Three-index conditions on a few orbitals: sextet FeS⁺, (11e, 9o)

The bond length is set to 2.03 Å. H is the Coulomb Hamiltonian of 11 electrons in the 9 natural orbitals of a ⁶A₁ CASSCF/cc-pVTZ solution, with 15 inner orbitals (9 a₁, 3 b₁, 3 b₂) kept full. This finite model is defined by its integrals in double precision, and its lower bounds say nothing about the continuum.

Orbitals (C2v labels; main atomic weights):
1 (a₁): σ; S 3p 76%, Fe 3d 14%
2 (b₁), 3 (b₂): π; Fe 3d 52%, S 3p 47%
4 (b₁), 5 (b₂): π*; S 3p 50%, Fe 3d 48%
6 (a₁): σ on Fe; Fe 3d 82%, S 3p 8%
7 (a₁), 8 (a₂): Fe 3dδ
9 (a₁): σ*; Fe 4s 64%, S 3p 13%, non-valence 19%

The determinant Φ with occupations |222111110⟩ and unpaired spins up lies at −1659.6407 hartree. E is H's lowest sextet eigenvalue, in millihartree (mEh) from there, and −E will be called the correlation energy. On which orbitals must T1 and T2′ be imposed to mend the DQG lower bound?

Energy bounds are rounded outwards (lower ones down, upper ones up). The gaps and percentages that follow come from the printed numbers.

⟨H⟩ is linear in the one- and two-electron density matrices (the moments), so its minimum under conditions that every state obeys is a lower bound, here certified in interval arithmetic. The minimizing moments are called the optimum. With annihilators a, occupations n = a†a and their total N, ⟨B†B⟩ ≥ 0 for any linear combination B of monomials aa (D), a†a† (Q) or a†a (G). For aaa (T1) or a†aa (T2), the three-electron terms cancel in ⟨B†B + BB†⟩ ≥ 0. T2′ is ⟨B†B + CC†⟩ ≥ 0, where C is of type a†aa and B adds single annihilators to it. With S_z = S = 5/2, the sum rules are ⟨X(N↑ − 8)⟩ = ⟨X(N↓ − 3)⟩ = ⟨XS₊⟩ = 0 for X = 1 or a†a.

Full CI (192 ⁶A₁ functions) gives a state Ψ with the leading weights |222111110⟩ 0.813, |211221110⟩ 0.120, |122111111⟩ 0.010, |112212110⟩ 0.0096, |121122110⟩ 0.0096, |112211111⟩ 0.0065 and occupations 1.929, 1.848, 1.848, 1.151, 1.151, 1.026, 1.001, 1.001, 0.045. Ψ proves E ≤ −119.8565 and is numerically exact, so a lower bound's gap to that is its own slack. DQG gives E ≥ −125.81 in 1.3 s, a gap of 5.9535 mEh, or 5.0% of the correlation energy.

Restricted to k orbitals, T1 and T2′ are matrices with one row for each operator, or C(2k,3) + 2k C(2k,2) + 2k rows. The DQG optimum, with (uncertified) occupations 1.913, 1.845, 1.845, 1.148, 1.148, 1.035, 1.003, 1.003, 0.060, violates them by over 10⁻⁵ on 4 of the 36 pairs, 30 of the 84 triples and 90 of the 126 quadruples of orbitals. An eigenvalue is the least value of a condition's mean square over B with coefficients of norm 1. Each line below adds the conditions on one of the most violated sets to DQG, or on all sets of a size at once, as separate matrices.
orbitals | rows | lowest eigenvalue | E ≥ | DQG gap closed
{2,4} | 32 | −0.00046 | −125.81 | 0%
{3,5} | 32 | −0.00046 | −125.81 | 0%
{1,6,9} | 116 | −0.0022 | −125.71 | 1.7%
{2,4,9} | 116 | −0.00057 | −125.80 | 0.2%
{3,5,9} | 116 | −0.00057 | −125.80 | 0.2%
{1,2,6,9} | 288 | −0.0024 | −125.66 | 2.5%
{1,3,6,9} | 288 | −0.0024 | −125.66 | 2.5%
{1,6,7,9} | 288 | −0.0023 | −125.69 | 2.0%
{1,6,8,9} | 288 | −0.0023 | −125.69 | 2.0%
all pairs | 1152 | – | −125.80 | 0.2%

Now grow the best of those quadruples, 1 [σ], 3 [π], 6 [σ on Fe] and 9 [σ*], by adding each time the orbital that exposes the lowest eigenvalue. The DQG optimum violates T1 on the set. Take B₁ = a₉↓a₉↑a₆↓, B₂ = a₉↓a₉↑a₁↓ and B₃ = a₉↑a₆↓a₁↓ (braces are anticommutators).
rounded mean of | Ψ | DQG
{B₁†, B₁} = n₆↓n₉↑n₉↓ + (1−n₆↓)(1−n₉↑)(1−n₉↓) = 1 − n₆↓ − n₉↑ − n₉↓ + n₆↓n₉↑ + n₆↓n₉↓ + n₉↑n₉↓ | 0.9357 | 0.9177
{B₂†, B₂} = n₁↓n₉↑n₉↓ + (1−n₁↓)(1−n₉↑)(1−n₉↓) | 0.0275 | 0.0311
{B₃†, B₃} = n₁↓n₆↓n₉↑ + (1−n₁↓)(1−n₆↓)(1−n₉↑) | 0.0096 | 0.0086
{B₁†, B₂} = [n₉↑n₉↓ − (1−n₉↑)(1−n₉↓)]a†₆↓a₁↓ = −(1 − n₉↑ − n₉↓)a†₆↓a₁↓ | −0.0056 | −0.0272
{B₁†, B₃} = [n₆↓n₉↑ − (1−n₆↓)(1−n₉↑)]a†₉↓a₁↓ = −(1 − n₆↓ − n₉↑)a†₉↓a₁↓ | 0.0576 | 0.0648
{B₂†, B₃} = −[n₁↓n₉↑ − (1−n₁↓)(1−n₉↑)]a†₉↓a₆↓ = (1 − n₁↓ − n₉↑)a†₉↓a₆↓ | 0.0105 | 0.0121
For B = B₁ + 4B₂ − 9B₃, the last column gives ⟨B†B + BB†⟩ = 0.9177 + 16×0.0311 + 81×0.0086 − 8×0.0272 − 18×0.0648 − 72×0.0121 = −0.1433, against 0.3157 in Ψ. With 288 rows on {1,3,6,9} (1.3 s), E ≥ −125.66: 2.5% of the DQG gap is closed.

Adding orbital 2, 4, 5, 7 or 8 would expose an eigenvalue of −0.00055, −0.00026, −0.0039, −0.00068 or −0.00067, so 5 [π*] is next. The previous optimum violates T1 on the enlarged set. Take B₁ = a₆↑a₅↓a₁↓, B₂ = a₆↓a₆↑a₃↓ and B₃ = a₆↓a₆↑a₅↓.
rounded mean of | Ψ | optimum
{B₁†, B₁} = n₁↓n₅↓n₆↑ + (1−n₁↓)(1−n₅↓)(1−n₆↑) = 1 − n₁↓ − n₅↓ − n₆↑ + n₁↓n₅↓ + n₁↓n₆↑ + n₅↓n₆↑ | 0.1279 | 0.1222
{B₂†, B₂} = n₃↓n₆↑n₆↓ + (1−n₃↓)(1−n₆↑)(1−n₆↓) | 0.0129 | 0.0197
{B₃†, B₃} = n₅↓n₆↑n₆↓ + (1−n₅↓)(1−n₆↑)(1−n₆↓) | 0.0175 | 0.0191
{B₁†, B₂} = −[n₆↑ + (1−n₆↑)]a†₁↓a†₅↓a₆↓a₃↓ = −a†₁↓a†₅↓a₆↓a₃↓ | −0.0377 | −0.0468
{B₁†, B₃} = [n₅↓n₆↑ − (1−n₅↓)(1−n₆↑)]a†₁↓a₆↓ = −(1 − n₅↓ − n₆↑)a†₁↓a₆↓ | −0.0304 | −0.0191
{B₂†, B₃} = [n₆↑n₆↓ − (1−n₆↑)(1−n₆↓)]a†₃↓a₅↓ = −(1 − n₆↑ − n₆↓)a†₃↓a₅↓ | 0.0124 | 0.0137
For B = B₁ + 3B₂ − B₃, the last column gives ⟨B†B + BB†⟩ = 0.1222 + 9×0.0197 + 0.0191 − 6×0.0468 + 2×0.0191 − 6×0.0137 = −0.0062, against 0.0217 in Ψ.
The previous optimum violates T2′ on the enlarged set. Take B₁ = a†₅↓a₆↑a₁↓, B₂ = a†₃↓a₆↑a₁↓, B₃ = a†₅↓a₆↓a₆↑ and B₄ = a†₃↓a₆↓a₆↑.
rounded mean of | Ψ | optimum
{B₁†, B₁} = n₁↓(1−n₅↓)n₆↑ + (1−n₁↓)n₅↓(1−n₆↑) = n₅↓ − n₁↓n₅↓ + n₁↓n₆↑ − n₅↓n₆↑ | 0.822778 | 0.817606
{B₂†, B₂} = n₁↓(1−n₃↓)n₆↑ + (1−n₁↓)n₃↓(1−n₆↑) | 0.128653 | 0.124696
{B₃†, B₃} = (1−n₅↓)n₆↑n₆↓ + n₅↓(1−n₆↑)(1−n₆↓) | 0.012957 | 0.020506
{B₄†, B₄} = (1−n₃↓)n₆↑n₆↓ + n₃↓(1−n₆↑)(1−n₆↓) | 0.017536 | 0.019903
{B₁†, B₂} = −[n₁↓n₆↑ − (1−n₁↓)(1−n₆↑)]a†₃↓a₅↓ = (1 − n₁↓ − n₆↑)a†₃↓a₅↓ | 0.009752 | 0.016185
{B₁†, B₃} = −[(1−n₅↓)n₆↑ − n₅↓(1−n₆↑)]a†₁↓a₆↓ = (n₅↓ − n₆↑)a†₁↓a₆↓ | −0.033286 | −0.042244
{B₁†, B₄} = −[n₆↑ + (1−n₆↑)]a†₁↓a†₃↓a₆↓a₅↓ = −a†₁↓a†₃↓a₆↓a₅↓ | 0.089330 | 0.112247
{B₂†, B₃} = −[n₆↑ + (1−n₆↑)]a†₁↓a†₅↓a₆↓a₃↓ = −a†₁↓a†₅↓a₆↓a₃↓ | −0.037696 | −0.046810
{B₂†, B₄} = −[(1−n₃↓)n₆↑ − n₃↓(1−n₆↑)]a†₁↓a₆↓ = (n₃↓ − n₆↑)a†₁↓a₆↓ | 0.030426 | 0.018726
{B₃†, B₄} = −[n₆↑n₆↓ − (1−n₆↑)(1−n₆↓)]a†₃↓a₅↓ = (1 − n₆↑ − n₆↓)a†₃↓a₅↓ | −0.012358 | −0.013705
For B = B₁ − 4B₂ − 15B₃ − 12B₄, the last column gives ⟨B†B + BB†⟩ = 0.817606 + 16×0.124696 + 225×0.020506 + 144×0.019903 − 8×0.016185 + 30×0.042244 − 24×0.112247 − 120×0.046810 + 96×0.018726 − 360×0.013705 = −0.016768, against 1.046875 in Ψ. With 580 rows on {1,3,5,6,9} (1.8 s), E ≥ −125.37: 7.4% of the DQG gap is closed.

Adding orbital 2, 4, 7 or 8 would expose an eigenvalue of −0.0046, −0.0035, −0.0016 or −0.00066, so 2 [π] is next. With 1,024 rows on {1,2,3,5,6,9} (2.2 s), E ≥ −125.20: 10% of the DQG gap is closed.

Adding orbital 4, 7 or 8 would expose an eigenvalue of −0.014, −0.0020 or −0.0016, so 4 [π*] is next. The previous optimum violates T1 on the enlarged set. Take B₁ = a₉↓a₅↓a₄↓, B₂ = a₃↓a₂↓a₁↓, B₃ = a₅↓a₄↓a₁↓ and B₄ = a₅↓a₂↓a₁↓, with {B₁†, B₂} = 0.
rounded mean of | Ψ | optimum
{B₁†, B₁} = n₄↓n₅↓n₉↓ + (1−n₄↓)(1−n₅↓)(1−n₉↓) = 1 − n₄↓ − n₅↓ − n₉↓ + n₄↓n₅↓ + n₄↓n₉↓ + n₅↓n₉↓ | 0.8278 | 0.8211
{B₂†, B₂} = n₁↓n₂↓n₃↓ + (1−n₁↓)(1−n₂↓)(1−n₃↓) | 0.8287 | 0.8129
{B₃†, B₃} = n₁↓n₄↓n₅↓ + (1−n₁↓)(1−n₄↓)(1−n₅↓) | 0.1353 | 0.1348
{B₄†, B₄} = n₁↓n₂↓n₅↓ + (1−n₁↓)(1−n₂↓)(1−n₅↓) | 0.0168 | 0.0216
{B₁†, B₃} = [n₄↓n₅↓ − (1−n₄↓)(1−n₅↓)]a†₉↓a₁↓ = −(1 − n₄↓ − n₅↓)a†₉↓a₁↓ | 0.0354 | 0.0412
{B₁†, B₄} = −[n₅↓ + (1−n₅↓)]a†₄↓a†₉↓a₂↓a₁↓ = −a†₄↓a†₉↓a₂↓a₁↓ | 0.0481 | 0.0561
{B₂†, B₃} = [n₁↓ + (1−n₁↓)]a†₂↓a†₃↓a₅↓a₄↓ = a†₂↓a†₃↓a₅↓a₄↓ | −0.3192 | −0.3194
{B₂†, B₄} = [n₁↓n₂↓ − (1−n₁↓)(1−n₂↓)]a†₃↓a₅↓ = −(1 − n₁↓ − n₂↓)a†₃↓a₅↓ | −0.0252 | −0.0237
{B₃†, B₄} = [n₁↓n₅↓ − (1−n₁↓)(1−n₅↓)]a†₄↓a₂↓ = −(1 − n₁↓ − n₅↓)a†₄↓a₂↓ | 0.0038 | −0.0059
For B = B₁ − 3B₂ − 7B₃ − 5B₄, the last column gives ⟨B†B + BB†⟩ = 0.8211 + 9×0.8129 + 49×0.1348 + 25×0.0216 − 14×0.0412 − 10×0.0561 − 42×0.3194 − 30×0.0237 − 70×0.0059 = −0.3942, against 0.4628 in Ψ.
The previous optimum violates T2′ on the enlarged set. Take B₁ = a†₆↓a₃↓a₂↓, B₂ = a†₆↓a₅↓a₄↓ and B₃ = a†₆↓a₅↓a₂↓.
rounded mean of | Ψ | optimum
{B₁†, B₁} = n₂↓n₃↓(1−n₆↓) + (1−n₂↓)(1−n₃↓)n₆↓ = n₆↓ + n₂↓n₃↓ − n₂↓n₆↓ − n₃↓n₆↓ | 0.8346 | 0.8172
{B₂†, B₂} = n₄↓n₅↓(1−n₆↓) + (1−n₄↓)(1−n₅↓)n₆↓ | 0.1306 | 0.1300
{B₃†, B₃} = n₂↓n₅↓(1−n₆↓) + (1−n₂↓)(1−n₅↓)n₆↓ | 0.0174 | 0.0227
{B₁†, B₂} = [(1−n₆↓) + n₆↓]a†₂↓a†₃↓a₅↓a₄↓ = a†₂↓a†₃↓a₅↓a₄↓ | −0.3192 | −0.3194
{B₁†, B₃} = [n₂↓(1−n₆↓) − (1−n₂↓)n₆↓]a†₃↓a₅↓ = (n₂↓ − n₆↓)a†₃↓a₅↓ | −0.0258 | −0.0235
{B₂†, B₃} = [n₅↓(1−n₆↓) − (1−n₅↓)n₆↓]a†₄↓a₂↓ = (n₅↓ − n₆↓)a†₄↓a₂↓ | 0.0032 | −0.0050
For B = 2B₁ + 5B₂ + 3B₃, the last column gives ⟨B†B + BB†⟩ = 4×0.8172 + 25×0.1300 + 9×0.0227 − 20×0.3194 − 12×0.0235 − 30×0.0050 = −0.0969, against 0.1624 in Ψ. With 1,652 rows on {1,2,3,4,5,6,9} (3.7 s), E ≥ −122.11: 62% of the DQG gap is closed.

Adding orbital 7 or 8 would expose an eigenvalue of −0.0028 or −0.0028, so 7 [Fe 3dδ] is next. The previous optimum violates T1 on the enlarged set. Take B₁ = a₇↑a₆↓a₂↓, B₂ = a₇↓a₇↑a₂↓ and B₃ = a₇↓a₇↑a₄↓.
rounded mean of | Ψ | optimum
{B₁†, B₁} = n₂↓n₆↓n₇↑ + (1−n₂↓)(1−n₆↓)(1−n₇↑) = 1 − n₂↓ − n₆↓ − n₇↑ + n₂↓n₆↓ + n₂↓n₇↑ + n₆↓n₇↑ | 0.0151 | 0.0185
{B₂†, B₂} = n₂↓n₇↑n₇↓ + (1−n₂↓)(1−n₇↑)(1−n₇↓) | 0.0002 | 0.0017
{B₃†, B₃} = n₄↓n₇↑n₇↓ + (1−n₄↓)(1−n₇↑)(1−n₇↓) | 0.0002 | 0.0012
{B₁†, B₂} = −[n₂↓n₇↑ − (1−n₂↓)(1−n₇↑)]a†₆↓a₇↓ = (1 − n₂↓ − n₇↑)a†₆↓a₇↓ | −0.0012 | −0.0037
{B₁†, B₃} = −[n₇↑ + (1−n₇↑)]a†₂↓a†₆↓a₇↓a₄↓ = −a†₂↓a†₆↓a₇↓a₄↓ | 0.0007 | 0.0018
{B₂†, B₃} = [n₇↑n₇↓ − (1−n₇↑)(1−n₇↓)]a†₂↓a₄↓ = −(1 − n₇↑ − n₇↓)a†₂↓a₄↓ | 0.0000 | 0.0017
For B = B₁ + 3B₂ − 3B₃, the last column gives ⟨B†B + BB†⟩ = 0.0185 + 9×0.0017 + 9×0.0012 − 6×0.0037 − 6×0.0018 − 18×0.0017 = −0.0190, against 0.0073 in Ψ. With 2,496 rows on {1,2,3,4,5,6,7,9} (8.3 s), E ≥ −121.426: 74% of the DQG gap is closed.

Orbital 8 [Fe 3dδ] comes last. With 3,588 rows on {1,2,3,4,5,6,7,8,9} (20 s), E ≥ −120.0530: 97% of the DQG gap is closed, and 0.1965 mEh (0.16% of the correlation energy) is left.

So 7 of the 9 orbitals, with 46% of the rows, bring 64% of what all 9 gain.